Lehmann's bounds on three ¹Σ⁺ levels of two electrons on charges 2 and 1/2 at R = 1.5 bohr

Two electrons move in the continuum around fixed point charges: X(1) and X(2) are a distance R apart, where R = 1.5. In atomic units Ĥ = h₁ + h₂ + 1/r₁₂, with h = −∇²/2 − 2/r_X(1) − (1/2)/r_X(2). Energies omit the Coulomb energy among the centres, 1/1.5 ≈ 0.667. The point group is C∞v, of whose rotations about the z axis only multiples of 45° are used to sort the states. In the sector ¹Σ⁺ (totally symmetric), the levels are E₀ ≤ E₁ ≤ …, with each multiplet counted once. Enclose the lowest few together.

Energy bounds are rounded outwards (lower ones and ρ down, upper ones up), and certified gaps are rounded up. Heights above E₀ and their percentages come from the printed bounds.

The states of h below −0.16 are counted by the eigenvalues above 1 of its Birman–Schwinger kernel. Expanding that in 1300 Sturmians, with a bound on the rest, shows that eigenvalue number 31 is at most 0.898, so there are only 30: 10×σ + 6×π + 3×δ + φ. Gaussian orbitals |i⟩ approximate those, and 3×π + 5×σ + δ more allow for correlation. Bounds on their residuals prove h ≥ Σ eᵢ|i⟩⟨i| − 0.16(1 − P), where P projects on all 43. These are the main ones used below, with their radius about the centre of charge, their mean inverse distance from each kind of centre (which shows where they sit) and their e:

orbital | √⟨r²⟩ | ⟨1/r_X(1)⟩ | ⟨1/r_X(2)⟩ | e
1σ | 0.896 | 2.00 | 0.69 | −2.3377
2σ | 2.09 | 0.64 | 0.88 | −0.8693
3σ | 3.00 | 0.54 | 0.34 | −0.6605
4σ | 5.1 | 0.28 | 0.33 | −0.3673
5σ | 4.4 | 0.29 | 0.31 | −0.3591
6σ | 6.4 | 0.25 | 0.18 | −0.3092
7σ | 9.5 | 0.16 | 0.18 | −0.2031

Without repulsion a configuration has its bare energy, the sum of its e. A state with an electron outside P is only known to lie above −2.3377 − 0.16 = −2.4977, a ceiling on every bound from these orbitals. Bazley's projection restores part of the repulsion: by Cauchy–Schwarz, 1/r₁₂ is at least the operator that is (Q r₁₂ Q)⁻¹ on a set Q of configurations and 0 elsewhere, so that replacement lowers every level.

Alone in Q, a configuration is lifted by 1/⟨r₁₂⟩, which is less than its true ⟨1/r₁₂⟩, while the others stay at their bare energies. The lowest few are:

sector | configuration | bare | ⟨r₁₂⟩ | bare + 1/⟨r₁₂⟩ | ⟨1/r₁₂⟩
¹Σ⁺ | (1σ)² | −2.3377 − 2.3377 = −4.6754 | 1.091 | −3.76 | 1.25
¹Σ⁺ | 1σ 2σ | −2.3377 − 0.8693 = −3.2070 | 2.087 | −2.73 | 0.655
¹Σ⁺ | 1σ 3σ | −2.3377 − 0.6605 = −2.9982 | 2.768 | −2.64 | 0.509
¹Σ⁺ | 1σ 4σ | −2.3377 − 0.3673 = −2.7050 | 4.937 | −2.50 | 0.277
¹Σ⁺ | 1σ 5σ | −2.3377 − 0.3591 = −2.6968 | 4.168 | −2.46 | 0.296
¹Σ⁺ | 1σ 6σ | −2.3377 − 0.3092 = −2.6469 | 5.930 | −2.48 | 0.240
¹Σ⁺ | 1σ 7σ | −2.3377 − 0.2031 = −2.5408 | 9.007 | −2.43 | 0.155

That projection supplies a ρ ≤ Eₙ. Take the lowest n Ritz functions ψ of K correlated Gaussians, with upper bounds λ and residuals r = (Ĥ − λ)ψ. If their matrix of (Ĥ − x)(Ĥ − ρ) has k negative eigenvalues, then at least k levels lie between x and ρ, so Eₙ₋ₖ > x. That is Lehmann's bound. Even with half its kinetic energy, h is certified to stay above −4.4. So with T the electrons' kinetic energy and any s > 0, Ĥ + c ≥ (T + s)/2 for c = 8.8 + s/2. Dividing the product by Ĥ + c gives a weighted bound, in which (ρ + c)μ takes the place of ‖r‖² when x is near λ, for a certified μ ≥ 2⟨r|(T + s)⁻¹|r⟩. For comparison, "one by one" estimates the gap from applying that to single functions from the top down, each taking as its ρ the better of the result for the level above and Bazley's bound on it.

¹Σ⁺ has 15·16/2 (σ⊗σ) + 9·10/2 (π⊗π) + 4·5/2 (δ⊗δ) + 1·2/2 (φ⊗φ) = 176 configurations. With Q made from the lowest orbitals:

orbitals | size of Q | E₀ ≥ | E₁ ≥ | E₂ ≥ | E₃ ≥
1 | 1 | −3.7586 | −3.2070 | −2.9982 | −2.7050
2 | 3 | −3.7484 | −2.9982 | −2.7118 | −2.7050
4 | 4 | −3.7454 | −2.9982 | −2.7111 | −2.7050
5 | 7 | −3.7304 | −2.7125 | −2.7050 | −2.6968
7 | 16 | −3.7279 | −2.7111 | −2.6469 | −2.6118
13 | 22 | −3.7266 | −2.7104 | −2.6469 | −2.6113
17 | 52 | −3.7221 | −2.7087 | −2.6153 | −2.5166
30 | 83 | −3.7201 | −2.7083 | −2.6145 | ceiling
36 | 121 | −3.6980 | −2.6981 | −2.6090 | ceiling
43 | 176 | −3.6186 | −2.6799 | −2.5983 | ceiling

Take n = 3, ρ = −2.498, s = 2 and c = 9.8. In brackets is each Ritz value's gap to its weighted lower bound, with both rounded outwards:

K | λ₀ | λ₁ | λ₂ | seconds
12 | −3.550 (1.683) | −2.633 (2.113) | −2.570 (1.300) | 0.2
24 | −3.568 (0.100) | −2.661 (0.741) | −2.588 (0.666) | 0.5
48 | −3.572 (0.012) | −2.668 (0.098) | −2.5928 (0.1118) | 1.3
96 | −3.57335 (0.00098) | −2.6697 (0.0091) | −2.5935 (0.0129) | 3.9
192 | −3.573404 (0.000097) | −2.66980 (0.00101) | −2.5935 (0.0013) | 13
384 | −3.5734087 (0.0000099) | −2.66981 (0.00014) | −2.59360 (0.00017) | 51

At K = 384, the certified gaps compare with the estimates from the matrix's diagonal alone:

level | ‖r‖²/(ρ − λ) | unweighted gap | μ(ρ + c)/(ρ − λ) | weighted gap | one by one
E₀ | 0.0834/1.0754087 ≈ 0.078 | 0.081 | 1.44×10⁻⁶·7.302/1.0754087 ≈ 9.8×10⁻⁶ | 0.0000099 | 1.1×10⁻⁵
E₁ | 0.0892/0.17181 ≈ 0.52 | 0.92 | 3.03×10⁻⁶·7.302/0.17181 ≈ 0.00013 | 0.00014 | 0.00029
E₂ | 0.0949/0.09560 ≈ 0.99 | 0.60 | 2.12×10⁻⁶·7.302/0.09560 ≈ 0.00016 | 0.00017 | 0.00016

level | leading configurations (uncertified) | best enclosure | height above E₀
E₀ | (1σ)² 93% | [−3.5734186, −3.5734087] | —
E₁ | 1σ 2σ 72%, 1σ 4σ 20% | [−2.66995, −2.66981] | [0.9034587, 0.9036086] (±0.0083%)
E₂ | 1σ 3σ 68%, 1σ 6σ 27% | [−2.59377, −2.59360] | [0.9796387, 0.9798186] (±0.0092%)